Certifying the spin gap of a 12-site piece of the triangular lattice in the Hubbard model

The sites, with one orbital each, lie on a triangular grid:

       1
 2   3   4   5   6
   7   8       9  10  11
                    12

The 18 nearest-neighbour bonds are 2–3–4–5–6, 7–8, 9–10–11–12, 1–3, 1–4, 2–7, 3–7, 3–8, 4–8, 5–9, 6–9, 6–10 and 10–12. The Hamiltonian is H = −t Σ hᵢⱼ + U Σ nᵢ↑nᵢ↓, where hᵢⱼ = Σσ (c†ᵢσ cⱼσ + h.c.) hops along a bond. Here t = 1 and U = 8, so energies are in units of t.

For 10 electrons in this finite lattice model, E(S) is the lowest energy with total spin S. Which spin lies lowest, and by how much?

Bounds are rounded outwards (lower ones down, upper ones up). Gaps and ratios come from the rounded numbers.

The one-electron levels are −3.315, −2.829, −1.613, −1, −0.126, 0.320, 1 (twice), 1.130, 1.540, 1.765 and 2.128, so 10 free electrons close a shell below a gap of 0.446. Site by site, the frontier orbitals are (0.53, 0.43, 0.20, −0.14, −0.10, 0.06, −0.15, −0.65, 0.06, 0.05, −0.06, −0.06) at −0.126 and (0.28, −0.38, 0.12, −0.20, −0.59, 0.20, 0.01, 0.26, 0.20, 0.33, −0.25, −0.25) at 0.320. The table has the first four of the six possible spins.

S | multiplets | free electrons | E(S) ≤ (Lanczos vector)
0 | 169,884 | −17.77 | −9.404
1 | 283,140 | −17.32 | −9.473
2 | 141,570 | −15.32 | −8.694
3 | 30,030 | −12.71 | −7.794

The trial states suggest Δ = E(0) − E(1) ≈ 0.069, but a positive lower bound on Δ needs a lower bound on E(0) above −9.473. We minimize ⟨H⟩ over moments for which ⟨A†B⟩ is a positive semidefinite matrix, and verify the dual solution in interval arithmetic. The sector enters as ⟨A†Z⟩ = 0 for Z = Σnᵢ − 10 and the total Sᶻ − S and S⁺, which annihilate a multiplet's top state. Moments are averaged over the four permutations of the sites that preserve H. Rung 0 draws A and B from 1, cᵢσ, nᵢ, nᵢ↑nᵢ↓, cᵢ↑cᵢ↓ and the spins Sᵢ, and each later rung adds a family, all together with adjoints, spin-rotated images and i ↔ j.

rung | added | moments | seconds | E(0) ≥ | E(1) ≥ | Δ ≥ | Δ ≤
0 | – | 347 and 635 | 0.4 | −17.681 | −17.319 | −8.208 | 7.915
1 | nᵢ↓cᵢ↑ on the 12 sites | 486 and 913 | 0.7 | −11.113 | −10.887 | −1.640 | 1.483
2 | Sᶻᵢcⱼ↑ + S⁻ᵢcⱼ↓ on the 18 bonds | 1271 and 2576 | 7.9 | −10.117 | −9.974 | −0.644 | 0.570

No rung proves Δ > 0: the last leaves 0.713 between the bounds on E(0), which is 10 times the expected gap. The differences of each rung's two lower bounds, −0.226 and −0.143 from rung 1 on, are only estimates, and rungs 1 and 2 have the sign opposite to the trial states'.

Fixing Sᶻ = 0 alone could never prove this order, since the triplet has such a component too. At rung 1 the bound with no condition on the spin is −11.113, against −11.113 for S = 0.

Some uncertified moments at rung 2, beside the symmetry-averaged trial states', are:

moment | S = 0, optimum | S = 0, trial | S = 1, optimum | S = 1, trial
⟨Sᶻ₁⟩ | 0.000 | 0.000 | 0.205 | 0.264
⟨Sᶻ₂⟩ | 0.000 | 0.000 | 0.177 | 0.214
⟨Sᶻ₃⟩ | 0.000 | 0.000 | −0.011 | −0.025
⟨Sᶻ₄⟩ | 0.000 | 0.000 | −0.015 | −0.103
⟨Sᶻ₅⟩ | 0.000 | 0.000 | 0.205 | 0.358
⟨Sᶻ₆⟩ | 0.000 | 0.000 | 0.028 | −0.020
⟨Sᶻ₇⟩ | 0.000 | 0.000 | −0.015 | −0.106
⟨Sᶻ₈⟩ | 0.000 | 0.000 | 0.210 | 0.324
⟨h₁₃⟩ | 0.720 | 0.719 | 0.696 | 0.667
⟨h₁₄⟩ | 0.755 | 0.895 | 0.726 | 0.773
⟨h₂₃⟩ | 0.671 | 0.624 | 0.657 | 0.623
⟨h₂₇⟩ | 0.784 | 0.811 | 0.794 | 0.855
⟨h₃₄⟩ | 0.698 | 0.788 | 0.697 | 0.760
⟨h₃₇⟩ | 0.722 | 0.625 | 0.755 | 0.753
⟨h₃₈⟩ | 0.609 | 0.562 | 0.632 | 0.646
⟨h₄₅⟩ | 0.688 | 0.438 | 0.684 | 0.569
electrons per orbital at −0.126 | 1.197 | 1.034 | 1.094 | 0.979
electrons per orbital at 0.320 | 0.881 | 0.876 | 0.929 | 0.981
electrons per orbital at 1.000 | 0.306 | 0.298 | 0.344 | 0.303
electrons per orbital at 1.130 | 0.322 | 0.462 | 0.344 | 0.392

For other values of U the first rungs give these lower bounds on Δ.

U | E(1) ≤ | E(0) ≤ | difference | rung 1 | rung 2
−8 | −40.913 | −45.433 | −4.520 | −5.980 | −5.787
−2 | −21.843 | −22.841 | −0.998 | −1.505 | −1.323
1 | −15.513 | −15.751 | −0.238 | −0.493 | −0.328
2 | −14.012 | −14.085 | −0.073 | −0.767 | −0.350
4 | −11.813 | −11.748 | 0.065 | −1.258 | −0.484
16 | −7.726 | −7.686 | 0.040 | −1.683 | −0.678